Band bottom of a tetragonal array of antidots with space group P4₃22

A particle in the infinite continuum has H = −∇²/(4π²) + V. The cell is spanned by perpendicular vectors of lengths 1, 1 and 1.25. With centres in fractional coordinates, V = 0.8 in balls of radius 0.21 centred at (0, 0.45, 1/2), (0, 0.55, 0), (0.45, 0, 3/4) and (0.55, 0, 1/4); and V = 0 elsewhere. Bound its least energy E₀.

Bounds are rounded outwards (lower ones down, upper ones up), and each term in a sum's upper bound is rounded up. Percentage widths come from the printed numbers.

The balls fill f = 4×(4π/3)×0.21³/1.25 ≈ 0.124136 of the cell. So ⟨V⟩ ≈ 0.099309, its variance is σ² ≈ 0.06958, and 0 ≤ E₀ ≤ 0.0994. Wave vectors are listed in the reciprocal basis, so exp(2πi G·r) is periodic for integers G = (h, j, l), and |G|² = h² + j² + 0.64l². The ground state is periodic, and every wave but the constant has kinetic energy t = |G|² ≥ 0.64. Temple's bound is ⟨V⟩ − σ²/(0.64 − ⟨V⟩) ≥ −0.030, no better than min V. Capping all those t at 0.64 lowers H to 0.64 + V minus 0.64 times the projector on the constant. So E is a lower bound if 0.64 + V − E is positive, with harmonic mean at least 0.64. At E = 0.0455 that mean is 1/(0.124136/1.3945 + 0.875864/0.5945) ≈ 0.64008.

The Fourier coefficients are V(G) = V f F S, where F = 3(sin x − x cos x)/x³ at x = 2π|G| × radius, and S is the mean of exp(−2πi G·r) over the centres. Let w sum |V(G)|² over a set of equivalent G, so that by Parseval the w total σ². Among the first shells, it vanishes for (0, 0, 1) and (0, 0, 2). Off the constant, H ≥ t, so by the Schur complement any E below 0.64 with Σ w/(t − E) ≤ ⟨V⟩ − E is a lower bound. Try E = 0.0765, with F and w calculated from unrounded values:

G | count | t | x | F | S | w | w/(t − 0.0765) ≤
(1, 0, 0) | 4 | 1 | 1.32 | 0.836 | 0.024 | 1.65×10⁻⁵ | 0.00002
(1, 0, 1) | 8 | 1.64 | 1.69 | 0.742 | 0.155 | 0.00104 | 0.00067
(1, 1, 0) | 4 | 2 | 1.87 | 0.692 | −0.951 | 0.01711 | 0.00890
(1, 1, 1) | 8 | 2.64 | 2.14 | 0.610 | 0.155 + 0.155i | 0.00140 | 0.00055
(1, 0, 2) | 8 | 3.56 | 2.49 | 0.503 | 0.976 | 0.01897 | 0.00545
(2, 0, 0) | 4 | 4 | 2.64 | 0.456 | 0.905 | 0.006715 | 0.00172

The remaining 0.02433, or 35% of σ², has t ≥ 4.56 and adds at most 0.00543. The total, 0.02274, is under ⟨V⟩ − E ≥ 0.02280, so E₀ ≥ 0.0765, which beats 0.0455.

Now keep all waves below t = Λ, and write [g] for a function's matrix in them. Schur's bound subtracts ([V²] − [V]²)/(Λ − E) from [V]. Capping the kinetic energy at Λ replaces [V] by [1/(Λ + V − E)]⁻¹ − Λ + E, since a positive g is at least [1/g]⁻¹. Either way, E is a lower bound if t plus that matrix has no eigenvalue below E.

waves | Λ | Ritz (upper) | Schur | capped | width/(⟨V⟩ − E₀) | time
1 | 0.640 | 0.100 | −0.009 | 0.045 | 352% | 4 ms
19 | 2.56 | 0.091 | 0.073 | 0.076 | 96% | 7 ms
41 | 4.56 | 0.0848 | 0.0805 | 0.0808 | 26% | 12 ms
139 | 9.64 | 0.0840 | 0.0824 | 0.0825 | 9.6% | 84 ms
399 | 18.2 | 0.08387 | 0.08318 | 0.08320 | 4.3% | 1.0 s
1011 | 33.4 | 0.08368 | 0.08343 | 0.08343 | 1.6% | 12 s

So 0.08343 ≤ E₀ ≤ 0.08368. The table's percentages take ⟨V⟩ − E₀ as 0.015629. From 139 waves on, the width falls about as Λ^−1.4. The Ritz state has kinetic energy 0.013, and 8.8% of its weight in the balls, which fill 12%.

Second-order perturbation theory has Σw/t ≈ 0.00002 + 0.00063 + 0.00856 + 0.00053 + 0.00533 + 0.00168, plus at most 0.00534. Its energy, in [0.0772, 0.0826], is provably too low.

At other strengths:

V scaled by | ⟨V⟩ | capped, one wave | E₀ from 399 waves
−1 | −0.0993 | −0.3445 | [−0.1217, −0.1205]
0.25 | 0.0248 | 0.0193 | [0.02369, 0.02375]
1 | 0.0993 | 0.0455 | [0.08320, 0.08387]
4 | 0.3972 | 0.0673 | [0.2211, 0.2275]